Bazley's bounds for two electrons on a sphere

Two electrons on the surface of a sphere in ℝ³ have H = −½(∇₁² + ∇₂²) + V, with V = 3/r along the chord r, for unit radius. For a radius of 3 bohr the energy is E/9 hartree. E is the lowest level of symmetry ¹Fᵉ, whose states are functions of r times (ζ₁z₂ − ζ₂z₁)(ζ₁² − ζ₂²), with ζ = x + iy.

Bounds are rounded outwards (lower ones down, upper ones up). Gaps come from the printed numbers.

Write the state as f(r) times the free state with orbital momenta 1 and 3. On f, H = 7 + K + V, and means ⟨…⟩ have the weight r⁵(4 − r²)² on [0, 2]. Here Krᵏ = ¼k(k + 10) rᵏ − k(k + 4) rᵏ⁻², so Kr² = −12 + 6r² and Kr⁴ = −32r² + 14r⁴. ⟨Krᵏ⟩ = 0 and ⟨r⟩ = 320/231 give ⟨r⁻¹⟩ = 16/21, ⟨r²⟩ = 2, ⟨r³⟩ = 1280/429, ⟨r⁴⟩ = 32/7, ⟨r⁵⟩ = 1024/143, ⟨r⁶⟩ = 80/7, ⟨r⁷⟩ = 4096/221, ⟨r⁸⟩ = 640/21 and ⟨r⁹⟩ = 16384/323.

K has eigenfunctions f₀ = 1, f₁ = 1 − (1/2)r² and f₂ = 1 − (7/6)r² + (7/24)r⁴, at 0, 6 and 14, and ⟨f₁²⟩ = ⟨1 − r² + (1/4)r⁴⟩ = 1 − 2 + 8/7 = 1/7 and ⟨f₂²⟩ = ⟨1 − (7/3)r² + (35/18)r⁴ − (49/72)r⁶ + (49/576)r⁸⟩ = 1 − 14/3 + 80/9 − 70/9 + 70/27 = 1/27. If P projects on the first n, Schwarz's inequality gives Bazley's V ≥ P(PV⁻¹P)⁻¹P. K plus this smaller operator is an n × n matrix with all other levels untouched, so its levels are lower bounds. V⁻¹ = r/3 needs
⟨f₀|r|f₀⟩ = ⟨r⟩ = 320/231
⟨f₀|r|f₁⟩ = ⟨r − (1/2)r³⟩ = 320/231 − 640/429 = −320/3003
⟨f₁|r|f₁⟩ = ⟨r − r³ + (1/4)r⁵⟩ = 320/231 − 1280/429 + 256/143 = 192/1001
⟨f₀|r|f₂⟩ = ⟨r − (7/6)r³ + (7/24)r⁵⟩ = 320/231 − 4480/1287 + 896/429 = −64/9009
⟨f₁|r|f₂⟩ = ⟨r − (5/3)r³ + (7/8)r⁵ − (7/48)r⁷⟩ = 320/231 − 6400/1287 + 896/143 − 1792/663 = −3776/153153
⟨f₂|r|f₂⟩ = ⟨r − (7/3)r³ + (35/18)r⁵ − (49/72)r⁷ + (49/576)r⁹⟩ = 320/231 − 8960/1287 + 17920/1287 − 25088/1989 + 12544/2907 = 142400/2909907.
Normalized, V⁻¹ ≈ [[0.4618, −0.09398, −0.01230], [−0.09398, 0.4476, −0.1130], [−0.01230, −0.1130, 0.4404]], which is inverted before rounding.
n = 1 gives the level 3/(320/231) ≈ 2.166 < 6, so E − 7 ≥ 2.165.
For n = 2, inverting and adding K gives [[2.262, 0.475], [0.475, 8.334]], with lowest eigenvalue 5.298 − √(3.036² + 0.475²) ≈ 2.225 < 14, so E − 7 ≥ 2.225.
For n = 3, inverting and adding K gives [[2.279, 0.529, 0.199], [0.529, 8.512, 0.659], [0.199, 0.659, 16.445]], with lowest eigenvalue 2.233 < 24, so E − 7 ≥ 2.232.

From above, ⟨1/r − (1/2)r⟩ = 16/21 − 160/231 = 16/231 and ⟨1/r − r + (1/4)r³⟩ = 16/21 − 320/231 + 320/429 = 368/3003 give the Ritz matrix [[2.286, 0.550], [0.550, 8.573]], with lowest eigenvalue 5.4295 − √(3.1435² + 0.550²) ≈ 2.238. Here are the bounds on E − 7, with gaps relative to V's shift of this level, about 2.24.
n | lower | upper | gap
1 | 2.165 | 2.286 | 5.4%
2 | 2.225 | 2.239 | 0.63%
4 | 2.2342 | 2.2355 | 0.058%
8 | 2.235251 | 2.235330 | 0.0035%
16 | 2.2353206 | 2.2353246 | 0.00018%
32 | 2.23532422 | 2.23532439 | 7.6×10⁻⁶%
Even functions miss the cusp f′(0)/f(0) = 3/5. Inner projections and Rayleigh–Ritz on 4 powers of r, odd ones included (10 ms), give 2.235324368 ≤ E − 7 ≤ 2.235324386. Altogether 9.235324368 ≤ E ≤ 9.235324386.